Weighted clusters for the mixed-field Ising antiferromagnet on the triangular kagome lattice, J = (1, 1), g = 3, h = 1.5

Spins 1/2 with Pauli matrices X, Y, Z sit on the infinite triangular kagome lattice (a kagome lattice with a small triangle set into each triangle). Its 2D cell has nine sites (A1 to A3, B1 to B6), and B5(0,−1) is B5 shifted by (0,−1) cells. Each cell's 18 bonds form two symmetry classes:
class 1, J₁ = 1: A1–B1, A1–B3, A1–B5(0,−1), A1–B6(0,−1), A2–B1, A2–B2, A2–B4, A2–B5, A3–B2, A3–B3, A3–B4(−1,0), A3–B6(−1,0) (making a connected net)
class 2, J₂ = 1: B1–B2, B1–B3, B2–B3, B4–B5, B4–B6, B5–B6 (making triangles)
H = Σ J ZᵢZⱼ − h Σ Xᵢ − g Σ Zᵢ counts each bond once, with g = 3 and h = 1.5. Bound the ground-state energy per site, e.

Bounds are rounded outwards (lower ones down, upper ones up). Gaps and percentages come from the printed numbers.

Let z₁, z₂ be the means of ⟨ZZ⟩ over each class, x(A), x(B) those of ⟨X⟩ over each letter's sites and m(A), m(B) those of ⟨Z⟩ over each letter's sites. Then e = (4/3)z₁ + (2/3)z₂ − 0.5 x(A) − x(B) − m(A) − 2m(B). A site's X term anticommutes with its half of its bonds plus its Z term, of norm 5 at an A site and 5 at a B site. Their squares add, so e ≥ −(1/3)√(1.5² + 5²) − (2/3)√(1.5² + 5²) ≥ −5.2202.

Any state bounds e from above. These repeat a unit along the given cell vectors, perhaps with commuting or disjoint gates on top, so that interval arithmetic can evaluate them on the infinite lattice.
optimized unit | repeated by | e ≤
nine unentangled spins | (1,0) (0,1) | −2.3004
nine spins with 18 commuting gates exp(−iθSᶻSᶻ), one a bond, in local axes | (1,0) (0,1) | −2.4064
one 16-site and one 11-site cluster | (1,1) (1,−2) | −2.4024
one 15-site and one 12-site cluster joined by three 4-site gates | (1,0) (1,−3) | −2.4236

For Anderson's cluster bound, spread one cell's total couplings, 12 for z₁, 6 for z₂, −4.5 for x(A), −9 for x(B), −9 for m(A) and −18 for m(B), over the matching terms in a cluster, to make an operator W. Averaged over its symmetry copies, ⟨W⟩ = 9e in the ground state, so e ≥ λ/9 for its lowest eigenvalue λ. The weights can be tuned, and other terms added with weights that cancel over equivalent places, since neither changes that average. These are six of 47 clusters tried with tuned weights, each the best trade-off of bound and simplicity in its size range, except IV, picked as a weaker contrast:
I, B1 with its four neighbours: B1, B2, B3, A1, A2
II, a class-2 triangle with its three neighbours: B1, B2, B3, A1, A2, A3
III, B1 with its four neighbours and four further sites: B1, B2, B3, A3, B4(−1,0), B6(−1,0), B5(−1,0), A1, A2
IV, A1 with its four neighbours and four further sites: A1, B1, B3, B5(0,−1), B6(0,−1), A2, A3, A2(0,−1), A3(1,−1)
V, A1 with its four neighbours and six further sites: A1, B1, B3, B5(0,−1), B6(0,−1), B2, B4(0,−1), A2, A3, A2(0,−1), A3(1,−1)
VI, a class-2 triangle with its three neighbours and six further sites: B1, B2, B3, A1, A2, A3, B4, B5, B4(−1,0), B5(0,−1), B6(−1,0), B6(0,−1)

The table has certified lower bounds on e, with the number of free weights in brackets. The gap is from a row's best bound to the best trial state's energy, relative to that energy's magnitude, 2.4236.
cluster | sites | bonds by class | equal weights | tuned weights | added pair terms | added three-site terms | gap | seconds
I | 5 | 4+3 | −2.5159 | −2.4592 (4) | −2.4528 (12) | −2.4522 (34) | 1.2% | 0.1
II | 6 | 6+3 | −2.4522 | none free | none free | none free | 1.2% | <0.1
III | 9 | 8+6 | −2.5957 | −2.4309 (14) | −2.4283 (60) | not run | 0.19% | 4
IV | 9 | 8+2 | −2.6583 | −2.4727 (3) | −2.4596 (12) | −2.4586 (34) | 1.4% | 2
V | 11 | 12+6 | −2.5174 | −2.4288 (7) | −2.4277 (29) | not run | 0.17% | 3
VI | 12 | 12+6 | −2.4975 | −2.4284 (4) | −2.4281 (13) | not run | 0.19% | 12
On V, tuned weights close 94% of the gap from −2.5174 and added pair terms 1.2%. The 6 sites of II beat the 9 of IV by 0.0064.

Number the sites of V from 1 to 11. Each row's terms share its weight evenly.
for | terms | equal weight | mean in a ground state of that W | tuned weight
z₁ | 1–2, 1–3, 1–4, 1–5 | 4 | −0.595 | 8.25
z₁ | 2–8, 3–9, 4–10, 5–11 | 4 | 0.397 | 2.51
z₁ | 6–8, 6–9, 7–10, 7–11 | 4 | −0.137 | 1.24
z₂ | 2–3, 4–5 | 2 | 0.554 | 2.71
z₂ | 2–6, 3–6, 4–7, 5–7 | 4 | −0.009 | 3.29
x(A) | 1 | −0.9 | 0.668 | −4.46
x(A) | 8, 9, 10, 11 | −3.6 | 0.757 | −0.04
x(B) | 2, 3, 4, 5 | −6 | 0.610 | −7.6
x(B) | 6, 7 | −3 | 0.908 | −1.4
m(A) | 1 | −1.8 | −0.667 | −6.88
m(A) | 8, 9, 10, 11 | −7.2 | 0.588 | −2.12
m(B) | 2, 3, 4, 5 | −12 | 0.754 | −14.76
m(B) | 6, 7 | −6 | 0.101 | −3.24
Equal weights let z₁ be −0.595 on 1–2 but 0.397 on the equivalent 2–8. Tuning gives these two terms the weights 2.1 and 0.63, and both means become 0.055 in a mixture of the tuned W's lowest states. With these rounded weights, interval Cholesky factorization proves W ≥ −21.8591, so e ≥ −2.4288.

The best lower bound is the table's entry for V with added pair terms, whose certificate isn't printed. So −2.4277 ≤ e ≤ −2.4236, which is 0.1232 to 0.1273 below the unentangled state's −2.3004. Diagonalizing 9 sites with periods (1,0) (0,1) gives an uncertified −2.4282, which the lower bound rules out for the infinite lattice.
uncertified mean | optimum of cluster V | best trial state | difference × coefficient in e
z₁ | 0.0593 | 0.0766 | 0.0231
z₂ | 0.1204 | 0.1126 | −0.0052
x(A) | 0.8250 | 0.8256 | −0.0003
x(B) | 0.8072 | 0.8120 | −0.0048
m(A) | 0.4190 | 0.4356 | −0.0166
m(B) | 0.4741 | 0.4703 | 0.0076
The last column adds up to 0.0038, which differs from cluster V's gap of 0.0041 owing to rounding.

Retuning cluster V, without added terms, at other values of h gives these bounds, beside some of its uncertified means:
h | e ≥ | x(A) | x(B)
0 | −1.6667 | 0.00 | 0.00
0.5 | −1.7484 | 0.45 | 0.33
1 | −2.0412 | 0.77 | 0.70
2 | −2.8455 | 0.86 | 0.85
2.5 | −3.2781 | 0.88 | 0.88
3.5 | −4.1731 | 0.91 | 0.91
Used as a trial state at another h, the original ground state has energy e + (−(1/3)x(A) − (2/3)x(B))(h − 1.5), which can't be below that row's bound. Since e ≤ −2.4236, h = 2 gives (1/3)x(A) + (2/3)x(B) ≤ (−2.8455 + 2.4236)/(−0.5) ≤ 0.844 and h = 1 gives (1/3)x(A) + (2/3)x(B) ≥ (−2.0412 + 2.4236)/0.5 ≥ 0.764.